A conformal image of the disc, of degree 5

The region is the image of |z| < 1 under f = z + z²/2 + z³/4 + 3z⁴/16 + 3z⁵/20. Bound the lowest eigenvalue λ of the continuum −∇² with a hard wall.

Bounds are rounded outwards (lower ones down, upper ones up). Gaps and percentages come from the printed bounds.

Here f′ = 1 + z + 3z²/4 + 3z³/4 + 3z⁴/4. As (1 − z)f′ = 1 − z²/4 − 3z⁵/4 has a positive real part, f is close-to-convex and so one-to-one (Kaplan). Pulled back to the disc, with z = r exp(iθ), the problem is −∇²ψ = λ|f′|²ψ. The area is π(1 + 1/2 + 3/16 + 9/64 + 9/80) ≤ 1.94063π, so with j = 2.4048255…, Faber–Krahn gives λ ≥ j²/1.94063 ≥ 2.980. The trial state 1 − r² gives λ ≤ 1/(1/6 + 1/24 + 3/320 + 3/640 + 3/1120) ≤ 4.443. The torsion function solves −∇²w₁ = |f′|² term by term:

source | term of w₁ | ∫source×w₁/π
1 | (1 − r²)/4 | 73/384
r² | (1 − r⁴)/16 | 0.066918
9r⁴/16 | (1 − r⁶)/64 | 0.019472
9r⁶/16 | 9(1 − r⁸)/1024 | 0.011960
9r⁸/16 | 9(1 − r¹⁰)/1600 | 0.008111
2r × cos θ | (r − r³)/4 × cos θ | 53/768
3r³/2 × cos θ | (r − r⁵)/16 × cos θ | 0.026814
9r⁵/8 × cos θ | 3(r − r⁷)/128 × cos θ | 0.012362
9r⁷/8 × cos θ | 9(r − r⁹)/640 × cos θ | 0.008388
3r²/2 × cos 2θ | (r² − r⁴)/8 × cos 2θ | 19/1280
3r⁴/2 × cos 2θ | 3(r² − r⁶)/64 × cos 2θ | 0.009124
9r⁶/8 × cos 2θ | 3(r² − r⁸)/160 × cos 2θ | 0.004641
3r³/2 × cos 3θ | 3(r³ − r⁵)/32 × cos 3θ | 3/512
3r⁵/2 × cos 3θ | 3(r³ − r⁷)/80 × cos 3θ | 0.003951
3r⁴/2 × cos 4θ | 3(r⁴ − r⁶)/40 × cos 4θ | 3/1600

The last column adds up to m₁ ≤ 0.45344. The disc with the same torsional rigidity πm₁ has a lower level (Kohler-Jobin), so λ ≥ j²/√(8m₁) ≥ 3.0364. Iterate −∇²wₙ₊₁ = |f′|²wₙ exactly, with mₙ = ∫|f′|²wₙ/π and m₀ = area/π. Then wₙ has the energy m₂ₙ₋₁/m₂ₙ, an upper bound, and the variance m₂ₙ₋₂/m₂ₙ − (m₂ₙ₋₁/m₂ₙ)². From below, Payne–Rayner's (∫ψ)² ≥ (4π/λ)∫ψ² gives λ²ⁿ⁺¹ ≥ 4/m₂ₙ, and Temple can use λ₂ ≥ 5.96, twice Faber–Krahn's bound (Krahn–Szegő).

n | m₂ₙ₋₁ | m₂ₙ | variance | Payne–Rayner | Temple | upper | Temple's gap/upper | time so far
1 | 0.4534344 | 0.1428524 | 3.51 | 3.0366 | 1.914 | 3.175 | 40% | 2 ms
2 | 0.04648210 | 0.01520395 | 0.049 | 3.0480 | 3.040 | 3.0573 | 0.57% | 10 ms
3 | 0.004977805 | 0.001630034 | 0.00166 | 3.0497 | 3.05323 | 3.05381 | 0.019% | 40 ms

The best mixtures of the first two, three and four iterates put λ in [3.0461, 3.0543], [3.053656, 3.053678] and [3.053676, 3.053677]. Against the last upper bound, Faber–Krahn is 2.4% too low, and Kohler-Jobin 0.57%.